Proving Temple's hypothesis for ¹Σ⁺, ³Σ⁺ and ³Π in NH⁶⁺ at R = 0.4 bohr

Two electrons move in the continuum around fixed nuclei: N and H are a distance R apart, where R = 0.4. In atomic units Ĥ = h₁ + h₂ + 1/r₁₂, with h = −∇²/2 − 7/r_N − 1/r_H. Energies omit the nuclear repulsion, 7/0.4 = 17.5. The point group is C∞v, of whose rotations about the z axis only multiples of 45° are used to sort the states. In each of the sectors ¹Σ⁺ (totally symmetric), ³Σ⁺ and ³Π (transforming like x), the levels are E₀ ≤ E₁ ≤ …, with each multiplet counted once. How much repulsion must a bound on E₁ keep for Temple's inequality to bound E₀?

Bounds are rounded outwards (lower ones and ρ down, upper ones up). Gaps and widths come from the printed numbers, and the gaps are rounded up.

For a normalized ψ of K symmetrized correlated Gaussians, λ = ⟨Ĥ⟩ is an upper bound and r = (Ĥ − λ)ψ is the residual. If λ < ρ ≤ E₁, then (Ĥ − E₀)(Ĥ − ρ) ≥ 0, which gives Temple's E₀ ≥ λ − ‖r‖²/(ρ − λ). Even with half its kinetic energy, h is certified to stay above −53. So with T the electrons' kinetic energy and any s > 0, Ĥ + c ≥ (T + s)/2 for c = 106 + s/2. Dividing the product by Ĥ + c discounts the residual's short wavelengths, and gives the weighted bound E₀ ≥ λ − μ(ρ + c)/(ρ − λ) for a certified μ ≥ 2⟨r|(T + s)⁻¹|r⟩. Both norms are rounded up far enough to cover the rounding of λ.

The states of h below −2.9 are counted by the eigenvalues above 1 of its Birman–Schwinger kernel. Expanding that in 1300 Sturmians, with a bound on the rest, shows that eigenvalue number 15 is at most 0.84, so there are only 14: 6×σ + 3×π + δ. Gaussian orbitals |i⟩ approximate those, and 5×σ + 3×π + δ more, marked °, allow for correlation. Bounds on their residuals prove h ≥ Σ eᵢ|i⟩⟨i| − 2.9(1 − P), where P projects on all 27. These are the main ones used below, with their radius about the centre of charge, their mean inverse distance from each kind of centre (which shows where they sit) and their e:

orbital | √⟨r²⟩ | ⟨1/r_N⟩ | ⟨1/r_H⟩ | e
1σ | 0.249 | 7.01 | 2.53 | −27.000
2σ | 0.675 | 2.06 | 2.65 | −8.497
1π | 0.719 | 1.88 | 1.56 | −7.628
3σ | 0.870 | 1.83 | 1.17 | −7.261
4σ | 1.6 | 0.90 | 1.04 | −3.678
2π | 1.4 | 0.89 | 0.91 | −3.574
3π | 1.7 | 0.85 | 0.76 | −3.447
6σ | 1.9 | 0.84 | 0.63 | −3.327
7σ° | 1.3 | 1.47 | 2.12 | −1.030
8σ° | 1.4 | 1.73 | 1.19 | −0.665
6π° | 0.44 | 5.20 | 2.22 | 14.970
10σ° | 0.43 | 5.13 | 2.82 | 15.096
11σ° | 0.38 | 12.14 | 2.40 | 22.459

Without repulsion a configuration has its bare energy, the sum of its e. A state with an electron outside P is only known to lie above −27.000 − 2.9 = −29.900, a ceiling on every bound from these orbitals. Bazley's projection restores part of the repulsion: by Cauchy–Schwarz, 1/r₁₂ is at least the operator that is (Q r₁₂ Q)⁻¹ on a set Q of configurations and 0 elsewhere, so that replacement lowers every level. A bound is set either by an eigenvalue of the matrix inside Q or by something left outside. Q starts from the lowest two configurations. Each later step adds the lowest one outside if that holds the bound down, and otherwise the one that gains most at that step. The first few give a certificate: with their bare energies D on a diagonal and a rounded matrix M ≥ Q r₁₂ Q, completing squares in D + M⁻¹ − x leaves as many negative ones as there are eigenvalues below x. That is done with the exact M⁻¹ and shown rounded, without terms under 0.0005, and rounding M and x can leave it a little below the table's row for the same configurations. The conclusions use each table's last row, and not these short certificates. Each table also shows how far below λ the two bounds on E₀ fall with that ρ, rounded up.

¹Σ⁺ has 11·12/2 (σ⊗σ) + 6·7/2 (π⊗π) + 2·3/2 (δ⊗δ) = 90 configurations. With K = 128 (13 s), λ = −49.7623987, ‖r‖² = 12.0, s = 20, c = 116 and μ = 5.06×10⁻⁶.

added to Q | its bare energy | ρ set by | ρ | ρ − λ | Temple gap | weighted gap
nothing |  | 1σ 2σ | −35.50 | 14.2623987 | 0.842 | 0.0000286
(1σ)² | −27.000 − 27.000 = −54.000 | 1σ 2σ | −35.50 | 14.2623987 | 0.842 | 0.0000286
1σ 2σ | −27.000 − 8.497 = −35.497 | 1σ 3σ | −34.27 | 15.4923987 | 0.775 | 0.0000267
1σ 3σ | −27.000 − 7.261 = −34.261 | Q's matrix | −33.95 | 15.8123987 | 0.759 | 0.0000263
1σ 4σ | −27.000 − 3.678 = −30.678 | Q's matrix | −33.89 | 15.8723987 | 0.757 | 0.0000262
1σ 7σ° | −27.000 − 1.030 = −28.030 | Q's matrix | −33.80 | 15.9623987 | 0.752 | 0.0000261
1σ 10σ° | −27.000 + 15.096 = −11.904 | Q's matrix | −33.74 | 16.0223987 | 0.749 | 0.0000260
all 90 |  | Q's matrix | −33.61 | 16.1523987 | 0.743 | 0.0000259

Dropping the repulsion already gives ρ > λ. For the first three, with x = −33.945:

rows of M | rows of M⁻¹, to four decimals | diagonal of D + M⁻¹ − x
0.312  −0.048  −0.081 | 3.3204  0.2169  0.3156 | −16.7346
−0.048  0.652  0.057 | 0.2169  1.5574  −0.0876 | 0.0054
−0.081  0.057  0.813 | 0.3156  −0.0876  1.2676 | 0.9516

The quadratic form is about −16.735(v₁ − 0.013v₂ − 0.019v₃)² + 0.958(v₃ − 0.087v₂)² + 0.0009v₂². Outside Q nothing is below 1σ 4σ at −30.678, so E₁ ≥ −33.945.

³Σ⁺ has 11·10/2 (σ⊗σ) + 6·5/2 (π⊗π) + 2·1/2 (δ⊗δ) = 71 configurations. With K = 256 (36 s), λ = −33.84389, ‖r‖² = 10.8, s = 20, c = 116 and μ = 2.54×10⁻⁵.

added to Q | its bare energy | ρ set by | ρ | ρ − λ | Temple gap | weighted gap
nothing |  | 1σ 3σ | −34.27 | −0.42611 | no bound | no bound
1σ 2σ | −27.000 − 8.497 = −35.497 | Q's matrix | −34.07 | −0.22611 | no bound | no bound
1σ 3σ | −27.000 − 7.261 = −34.261 | Q's matrix | −33.05 | 0.79389 | 13.7 | 0.00266
1σ 6σ | −27.000 − 3.327 = −30.327 | Q's matrix | −33.01 | 0.83389 | 13.0 | 0.00253
1σ 8σ° | −27.000 − 0.665 = −27.665 | Q's matrix | −32.95 | 0.89389 | 12.1 | 0.00236
1σ 11σ° | −27.000 + 22.459 = −4.541 | Q's matrix | −32.94 | 0.90389 | 12.0 | 0.00234
1π 6π° | −7.628 + 14.970 = 7.342 | Q's matrix | −32.93 | 0.91389 | 11.9 | 0.00231
all 71 |  | Q's matrix | −32.89 | 0.95389 | 11.4 | 0.00222

In this order it takes two configurations to lift ρ above λ. For the first three, with x = −33.011:

rows of M | rows of M⁻¹, to four decimals | diagonal of D + M⁻¹ − x
0.698  −0.045  −0.006 | 1.4381  0.0822  0.0157 | −1.0479
−0.045  0.832  −0.235 | 0.0822  1.2532  0.1659 | 0.0032
−0.006  −0.235  1.778 | 0.0157  0.1659  0.5844 | 3.2684

The quadratic form is about 3.268(v₃ + 0.005v₁ + 0.051v₂)² − 1.048(v₁ − 0.078v₂)² + 0.0011v₂². Outside Q nothing is below 1σ 4σ at −30.678, so E₁ ≥ −33.011, against the table's −33.01.

³Π has 11·6 (σ⊗π) + 6·2 (π⊗δ) = 78 configurations. With K = 128 (18 s), λ = −33.01126, ‖r‖² = 13.6, s = 20, c = 116 and μ = 7.21×10⁻⁵. This ψ also reaches ³Φ, which Bazley's bound puts above −29.900.

added to Q | its bare energy | ρ set by | ρ | ρ − λ | Temple gap | weighted gap
nothing |  | 1σ 2π | −30.574 | 2.43726 | 5.59 | 0.00253
1σ 1π | −27.000 − 7.628 = −34.628 | 1σ 2π | −30.574 | 2.43726 | 5.59 | 0.00253
1σ 2π | −27.000 − 3.574 = −30.574 | 1σ 3π | −30.447 | 2.56426 | 5.31 | 0.00241
1σ 3π | −27.000 − 3.447 = −30.447 | ceiling | −29.900 | 3.11126 | 4.38 | 0.00200

Dropping the repulsion already gives ρ > λ. For the first three, with x = −29.834:

rows of M | rows of M⁻¹, to four decimals | diagonal of D + M⁻¹ − x
0.719  −0.051  −0.207 | 1.4469  0.0473  0.1830 | −3.3471
−0.051  1.339  0.057 | 0.0473  0.7495  −0.0203 | 0.0095
−0.207  0.057  1.622 | 0.1830  −0.0203  0.6406 | 0.0276

The quadratic form is about −3.347(v₁ − 0.014v₂ − 0.055v₃)² + 0.0376(v₃ − 0.471v₂)² + 0.0018v₂². Outside Q nothing is below the ceiling at −29.900, so E₁ ≥ −29.9.

Below, E₀ is enclosed by λ and the smallest gap. Separate Ritz calculations bound E₁ from above. The width of E₀'s enclosure is given relative to the ionization energy (the ion's ground energy, from a separate trial function, less this level's upper bound: −26.998 + 49.762 = 22.764 for ¹Σ⁺, −26.998 + 33.843 = 6.845 for ³Σ⁺, −26.998 + 33.011 = 6.013 for ³Π).

sector | leading configurations of E₀ → E₁ (uncertified) | E₀ | width | E₁ | E₁ − E₀
¹Σ⁺ | (1σ)² (over 99%) → 1σ 2σ (97%) | [−49.7624246, −49.7623987] | 0.00011% | [−33.61, −33.527] | [16.152, 16.236]
³Σ⁺ | 1σ 2σ (98%) → 1σ 3σ (98%) | [−33.84611, −33.84389] | 0.032% | [−32.89, −32.866] | [0.953, 0.981]
³Π | 1σ 1π (98%) → not identified | [−33.01326, −33.01126] | 0.033% | [−29.9, −29.698] | [3.111, 3.316]

The second Ritz value of ψ's Gaussians, −33.254 in ¹Σ⁺ and −29.621 in ³Π, is above E₁ and would be a false ρ. The lowest triplet is ³Σ⁺, as the same methods give ³Π ≥ −33.01326 and at least −29.900 in every other sector.